A ground-state bootstrap for the XX ladder

Each cell n ∈ ℤ has two spins ½, with Pauli matrices (Xₙ, Yₙ, Zₙ) and (X′ₙ, Y′ₙ, Z′ₙ), and

H = Σₙ [XₙXₙ₊₁ + YₙYₙ₊₁ + X′ₙX′ₙ₊₁ + Y′ₙY′ₙ₊₁ + XₙX′ₙ + YₙY′ₙ].

Without a trial state, bound ⟨XₙXₙ₊₁⟩ and the energy per cell, e, in every translation-invariant ground state.

Bounds are rounded outwards (lower ones down, upper ones up). Widths and percentages come from the printed bounds.

A ground state is stationary and no local operator A can lower its energy, so ⟨[H, A]⟩ = 0 and ⟨A†[H, A]⟩ ≥ 0. For example,

[H, Xₙ] = 2i(−ZₙY′ₙ − Yₙ₋₁Zₙ − ZₙYₙ₊₁),
[H, Zₙ] = 2i(XₙY′ₙ − YₙX′ₙ − Xₙ₋₁Yₙ + Yₙ₋₁Xₙ + XₙYₙ₊₁ − YₙXₙ₊₁),
[H, X′ₙ] = 2i(−YₙZ′ₙ − Y′ₙ₋₁Z′ₙ − Z′ₙY′ₙ₊₁),
[H, Z′ₙ] = 2i(−XₙY′ₙ + YₙX′ₙ − X′ₙ₋₁Y′ₙ + Y′ₙ₋₁X′ₙ + X′ₙY′ₙ₊₁ − Y′ₙX′ₙ₊₁).

A semidefinite program over locally translation-invariant density matrices on five spins (ordered 1, 1′, 2, …) gives only ⟨XₙXₙ₊₁⟩ ≥ −1. Each line adds one equation, or the real part of one inequality, rescaled and with its strings translated to the origin. It was picked for its gain and brevity, from up to 12 violated ones tried at that step. Its value at the previous optimum and the program's new bound follow. Any last steps that gained almost nothing are left out.
- A = Z′₁ − iY′₁X₂: ⟨Y₁Y′₁ − X₁X₂ + Y₁Y₂ + 2X′₁X′₂ + Y′₁Y′₂ − X′₁X₃⟩ ≤ 0 (was 1.00), and still ⟨XₙXₙ₊₁⟩ ≥ −1.
- A = 3X₁ + iZ₁Y′₁: ⟨5Y₁Y′₁ + 3Y′₁Y₂ + X₁X₂ + 10Y₁Y₂ + X′₁X′₂ + 3Y₁Y′₂⟩ ≤ −3 (was −1.49), and now ⟨XₙXₙ₊₁⟩ ≥ −0.997.
- A = Z₁Y′₁X₂: ⟨Y₁Y′₁ − X₁X₂ + Z₁Y′₁Z₂Y′₂ − Z₁Z′₁X₂X′₂ − X′₁Z₂Z′₂X₃ + Z₁Y′₁Z₂Y₃ + X₁Y₂Y′₂X₃ − Y₁X₂Y′₂X₃⟩ = 0 (was 0.99), and now ⟨XₙXₙ₊₁⟩ ≥ −0.990.

Starting afresh from ⟨XₙXₙ₊₁⟩ ≤ 1:
- A = Y₁: ⟨X₁X′₁ + 2X₁X₂⟩ ≤ 0 (was 2.00), and now ⟨XₙXₙ₊₁⟩ ≤ 0.501.
- A = 3Y₁Y′₁ + Z₁Z′₁: ⟨6X′₁X₂ − 10X₁X₂ − Y₁Y₂ − 10X′₁X′₂ − Y′₁Y′₂ + 6X₁X′₂⟩ ≥ 0 (was −16.00), and now ⟨XₙXₙ₊₁⟩ ≤ 0.339.
- A = 3Y₂ + iX′₁Z₂: ⟨2X₁X′₁ + Y₁Y′₁ + 10X₁X₂ + Y₁Y₂ − 3X′₁X′₂ + Y′₁Y′₂ − 3X′₁X₃⟩ ≤ 0 (was 2.93), and now ⟨XₙXₙ₊₁⟩ ≤ 0.332.
- A = 3Y₁ − iZ₁X′₁: ⟨5X₁X′₁ + 3X′₁X₂ + 10X₁X₂ + Y₁Y₂ + Y′₁Y′₂ + 3X₁X′₂⟩ ≤ −3 (was −0.68), and now ⟨XₙXₙ₊₁⟩ ≤ 0.203.

Starting afresh from e ≤ 3.929:
- A = X′₁ + 2iZ′₁Y₂: ⟨8X₁X′₁ + 9Y₁Y′₁ + 8X₁X₂ + 4Y₁Y₂ + 8X′₁X′₂ + 10Y′₁Y′₂ + 4Y′₁Y₃⟩ ≤ 0 (was 32.67), and now e ≤ 0.874.
- A = X₁X′₁ + Z₁Z′₁: ⟨2Y′₁Y₂ − X₁X₂ − 2Y₁Y₂ − X′₁X′₂ − 2Y′₁Y′₂ + 2Y₁Y′₂⟩ ≥ 0 (was −7.89), and now e ≤ 0.703.
- A = 2X₂ − iY′₁Z₂: ⟨2X₁X′₁ + Y₁Y′₁ + 2X₁X₂ + 10Y₁Y₂ + 2X′₁X′₂ − 4Y′₁Y′₂ − 4Y′₁Y₃⟩ ≤ 0 (was 13.95), and now e ≤ 0.223.

The state may be averaged over complex conjugation and over the Pauli strings that commute with H, which settles many equations. With the remaining ones that fit the window (for single strings A within it), and the inequalities of all A on k adjacent spins, the bounds are as follows. Widths are those of e, relative to the estimate |e| ≈ 3.48593 from the trial state below.

spins | k | equations | ⟨XₙXₙ₊₁⟩ | e | width / |e| | time
4 | 1 | 0 | −1 to 0.501 | −4.473 to 0.001 | 128% | 0.06 s
5 | 2 | 6 | −0.986 to 0.159 | −3.876 to −0.666 | 92% | 0.2 s
6 | 3 | 24 | −0.904 to −0.099 | −3.738 to −1.562 | 62% | 3 s

A matrix-product state of bond dimension 32 has ⟨XₙXₙ₊₁⟩ = −0.5634 and proves e ≤ −3.48593. On six spins:

conditions | ⟨XₙXₙ₊₁⟩
equations only | −1 to 1
equations, k = 1 | −1 to 0.493
equations, k = 2 | −0.975 to 0.116
equations, k = 3 | −0.904 to −0.099
e ≤ −3.48593 only | −0.946 to −0.161
equations, k = 3, e ≤ −3.48593 | −0.834 to −0.285

On six spins positivity alone gives e ≥ −3.738, and commutators add nothing to these digits. Without a trial state, the best bounds are −0.904 ≤ ⟨XₙXₙ₊₁⟩ ≤ −0.099 and −3.738 ≤ e ≤ −1.562. They come from the first table's row for six spins. The programs' certificates are not printed.